A quantum Hall bilayer at total filling 2/3 of a Landau level that is 75% n = 1 and 25% n = 0, with softened Coulomb repulsion

Spin-polarized electrons, half in each of two infinite planes, are confined to a Landau level that is 75% n = 1 and 25% n = 0, at total filling ν = 2/3, with no tunnelling. Lengths are in magnetic lengths ℓ, and energies in e²/ℓ. The Coulomb law is softened over a length 1.5. The pair potential is v(r) = 1/√(r² + 2.25), with transform v̂(k) = 2π exp(−1.5k)/k. The level's form factor is F = 1 − (3/8)x, with x = k². Between the layers it is v_o = v(√(r² + d²)), for separations d = 0.3, 1 and 3. We bound ε, the least interaction energy per particle less the uniform mean field, in this projected model.

Bounds are rounded outwards: lower ones and their terms down, and upper ones (the trial states' energies) up. Gaps and percentages come from the printed numbers.

A particle has on average aₘ ≥ 0 partners of relative angular momentum m in its own layer, and bₘ ≥ 0 in the other. The guiding centres Rⱼ have three nonnegative structure factors s = ⟨|Σⱼσⱼ exp(ik·Rⱼ)|²⟩/N, averaged over angles. In s₊, σ = 1 and the mean density's peak is removed; in s₋, σ = ±1 by layer; and in sₓ, σ flips the layer. With [f] = ∫s f exp(−x/2) dx, x = k² and Laguerre's Lₘ(x),

aₘ = 2/3 − 2(−1)ᵐ + ([Lₘ]₊ + [Lₘ]₋)/2, bₘ = 2/3 + ([Lₘ]₊ − [Lₘ]₋)/2, [Lₘ]ₓ = (−1)ᵐ(2 − bₘ).

The last relation holds because swapping a pair's labels is, by the statistics, swapping its positions. Likewise aₘ = 0 for even m. With U_± = F²(v̂ ± v̂_o)/(8π), ε = ε₀ + ([U₊]₊ + [U₋]₋)/2, where ε₀ = −½∫(U₊ + U₋) exp(−x/2) dx = −0.20915, rounded down. Since s ≥ 0, any W ≤ U has [W] ≤ [U], and any Y ≥ 0 has [Y] ≥ 0. A certificate is a W whose moment the constraints bound from below. Interval arithmetic proves each inequality for all x > 0.

d = 0.3.
W₊ = 0.000285L₀ + 0.0000265L₁ + 0.0002585L₂ − 0.0000005L₃ − 0.000038L₄ + 0.000001L₅ = 0.0005325 − 0.000395x + 0.000039x²/2 + 0.0001425x³/6 − 0.000033x⁴/24 − 0.000001x⁵/120 ≤ U₊
W₋ = 0.000082L₀ + 0.0000285L₁ + 0.0000085L₂ + 0.0000005L₃ − 0.000036L₄ + 0.000001L₅ = 0.0000845 + 0.000092x − 0.000196x²/2 + 0.0001335x³/6 − 0.000031x⁴/24 − 0.000001x⁵/120 ≤ U₋
Y = 0.000002L₀ − 0.000002L₁ + 0.000001L₂ − 0.000001L₃ + 0.000002L₄ − 0.000001L₅ = 0.000001 + 0.000003x³/6 − 0.000003x⁴/24 + 0.000001x⁵/120 ≥ 0

x | 0.5 | 1 | 2.4 | 2.7 | 4 | 7.7 | 8.2 | 12.5
U₊ | 0.1599 | 0.0429 | 0.0003 | 4×10⁻⁶ | 0.0030 | 0.0096 | 0.0098 | 0.0091
W₊ | 0.0003 | 0.0002 | −0.00002 | 1×10⁻⁶ | 0.0004 | 0.0044 | 0.0052 | 0.0089
U₋ | 0.0017 | 0.0006 | 7×10⁻⁶ | 1×10⁻⁷ | 0.0001 | 0.0004 | 0.0004 | 0.0005
W₋ | 0.0001 | 0.0001 | 5×10⁻⁶ | −0.00001 | −0.00003 | 0.0004 | 0.0004 | −0.0047
Y | 1×10⁻⁶ | 1×10⁻⁶ | 4×10⁻⁶ | 5×10⁻⁶ | 0.00001 | 0.00002 | 0.00002 | 0.0005

So [W₊]₊ + [W₋]₋ − [Y]ₓ = 0.000988 − 0.001065ν + 0.000205b₀ + 0.000055a₁ + 0.000251b₂ + 0.000002a₅ + 0.000001b₅, and ε ≥ −0.20915 + 0.00013 = −0.20902.

d = 1.
W₊ = 0.000961L₀ + 0.0003595L₁ + 0.0003225L₂ − 0.0000005L₃ − 0.000129L₄ + 0.0000255L₅ + 0.000002L₆ + 0.000001L₇ = 0.001542 − 0.0006335x − 0.000147x²/2 + 0.0001865x³/6 + 0.0000635x⁴/24 − 0.0000585x⁵/120 + 0.000009x⁶/720 − 0.000001x⁷/5040 ≤ U₊
W₋ = 0.000963L₀ + 0.0003605L₁ + 0.0002405L₂ + 0.0000005L₃ − 0.000128L₄ − 0.0000255L₅ − 0.000065L₆ = 0.001346 + 0.0001865x − 0.001756x²/2 + 0.0020665x³/6 − 0.0012305x⁴/24 + 0.0004155x⁵/120 − 0.000065x⁶/720 ≤ U₋
Y = 0.000002L₀ − 0.000001L₁ + 0.000001L₂ − 0.000001L₃ + 0.000001L₄ = 0.000002 − 0.000002x + 0.000004x²/2 − 0.000003x³/6 + 0.000001x⁴/24 ≥ 0

x | 0.5 | 1 | 1.7 | 2.5 | 2.6 | 4 | 6.2 | 9.2
U₊ | 0.1460 | 0.0379 | 0.0060 | 0.0001 | 0.00001 | 0.0024 | 0.0062 | 0.0073
W₊ | 0.0012 | 0.0009 | 0.0004 | 0.00004 | 0.00001 | 0.00005 | 0.0023 | 0.0070
U₋ | 0.0156 | 0.0057 | 0.0012 | 0.00002 | 3×10⁻⁶ | 0.0007 | 0.0022 | 0.0031
W₋ | 0.0013 | 0.0010 | 0.0004 | 0.00002 | −0.00001 | 0.0001 | 0.0017 | 0.0031
Y | 1×10⁻⁶ | 2×10⁻⁶ | 2×10⁻⁶ | 3×10⁻⁶ | 3×10⁻⁶ | 5×10⁻⁶ | 9×10⁻⁶ | 0.0001

So [W₊]₊ + [W₋]₋ − [Y]ₓ = 0.00288 − 0.003084ν + 0.00072a₁ + 0.000083b₂ + 0.000051b₅ + 0.000067b₆ + 0.000001a₇ + 0.000001b₇, and ε ≥ −0.20915 + 0.00041 = −0.20874.

d = 3.
W₊ = 0.001325L₀ + 0.000575L₁ + 0.00033L₂ − 0.00013L₄ = 0.0021 − 0.000715x − 0.00045x²/2 + 0.00052x³/6 − 0.00013x⁴/24 ≤ U₊
W₋ = W₊ ≤ U₋

x | 0.5 | 1 | 1.4 | 2.5 | 4 | 6.9 | 9.4 | 9.5
U₊ | 0.1026 | 0.0252 | 0.0090 | 0.0001 | 0.0016 | 0.0047 | 0.0052 | 0.0052
W₊ | 0.0017 | 0.0012 | 0.0009 | 0.00005 | −0.0002 | 0.0026 | 0.0052 | 0.0052
U₋ | 0.0590 | 0.0184 | 0.0072 | 0.0001 | 0.0015 | 0.0046 | 0.0052 | 0.0052

So [W₊]₊ + [W₋]₋ = 0.0038 − 0.0042ν + 0.00115a₁, and ε ≥ −0.20915 + 0.00050 = −0.20865.

Upper bounds come from Hartree–Fock states. In a coherent one every electron is in the layers' even superposition, and in a staggered one each layer has its own shifted copy of the pattern.

State | d = 0.3 | d = 1 | d = 3
coherent uniform occupation | −0.1387 | −0.1330 | −0.1119
coherent stripes | −0.1940 (period 5.1) | −0.1865 (period 5.2) | −0.1580 (period 5.3)
coherent triangular Wigner crystal | −0.1999 (of holes) | −0.1920 (of holes) | −0.1624 (of holes)
coherent triangular crystal of 2-particle bubbles | −0.1970 (of holes) | −0.1895 (of holes) | −0.1608 (of holes)
coherent triangular crystal of 3-particle bubbles | −0.1893 (of holes) | −0.1826 (of holes) | −0.1561 (of holes)
staggered stripes | −0.1932 (period 9.9) | −0.1850 (period 6.8) | −0.1809 (period 5.2)
staggered triangular Wigner crystal | −0.1925 | −0.1925 | −0.1925
staggered square Wigner crystal | −0.1925 | −0.1924 | −0.1923
staggered square crystal of 2-particle bubbles | −0.1939 | −0.1916 | −0.1859

Optimized lower bounds follow, first from the pair constraints up to a given m, and last with one group of them left out.

Constraints | d = 0.3 | d = 1 | d = 3 | Time
s ≥ 0 alone | −0.2092 | −0.2092 | −0.2092 | –
m ≤ 1 | −0.2092 | −0.2092 | −0.2092 | 0.06 s
m ≤ 3 | −0.2091 | −0.2088 | −0.2087 | 0.08 s
m ≤ 5 | −0.2090 | −0.2088 | −0.2087 | 0.1 s
m ≤ 7 | −0.2090 | −0.2088 | −0.2087 | 0.2 s
m ≤ 11 | −0.2090 | −0.2087 | −0.2085 | 0.3 s
m ≤ 15 | −0.2090 | −0.2087 | −0.2084 | 0.3 s
m ≤ 19 | −0.2090 | −0.2087 | −0.2084 | 0.4 s
m ≤ 19 without the statistics' zeros | −0.2090 | −0.2088 | −0.2086 | –
m ≤ 18 without aₘ ≥ 0 | −0.2090 | −0.2088 | −0.2086 | –
m ≤ 19 without bₘ ≥ 0 | −0.2091 | −0.2087 | −0.2084 | –
m ≤ 19 without sₓ ≥ 0 | −0.2090 | −0.2087 | −0.2084 | –

With gaps relative to the best trial energy:
At d = 0.3, −0.2090 ≤ ε ≤ −0.1999 (4.6%).
At d = 1, −0.2087 ≤ ε ≤ −0.1925 (8.4%).
At d = 3, −0.2084 ≤ ε ≤ −0.1925 (8.3%).

The first amplitudes at the relaxations' optima are uncertified, and 0 means under 0.0005.

m | 0 | 1 | 2 | 3 | 4 | 5 | 6 | 7
pseudopotential Vₘ in a layer | 0.385 | 0.329 | 0.288 | 0.256 | 0.230 | 0.210 | 0.194 | 0.182
d = 0.3, Vₘ across | 0.382 | 0.327 | 0.287 | 0.254 | 0.229 | 0.210 | 0.194 | 0.181
d = 0.3, aₘ | 0 | 0 | 0 | 0.70 | 0 | 4.19 | 0 | 0.46
d = 0.3, bₘ | 0 | 1.97 | 0 | 0.81 | 1.57 | 0.17 | 0 | 0
d = 1, Vₘ across | 0.353 | 0.307 | 0.272 | 0.244 | 0.222 | 0.204 | 0.190 | 0.178
d = 1, aₘ | 0 | 0 | 0 | 0.39 | 0 | 4.92 | 0 | 0.91
d = 1, bₘ | 0 | 1.97 | 0 | 1.43 | 0.66 | 0.06 | 0 | 0
d = 3, Vₘ across | 0.243 | 0.224 | 0.208 | 0.194 | 0.182 | 0.172 | 0.164 | 0.156
d = 3, aₘ | 0 | 0 | 0 | 0.39 | 0 | 4.92 | 0 | 0.94
d = 3, bₘ | 0 | 1.95 | 0.41 | 0.73 | 0.79 | 0 | 0 | 0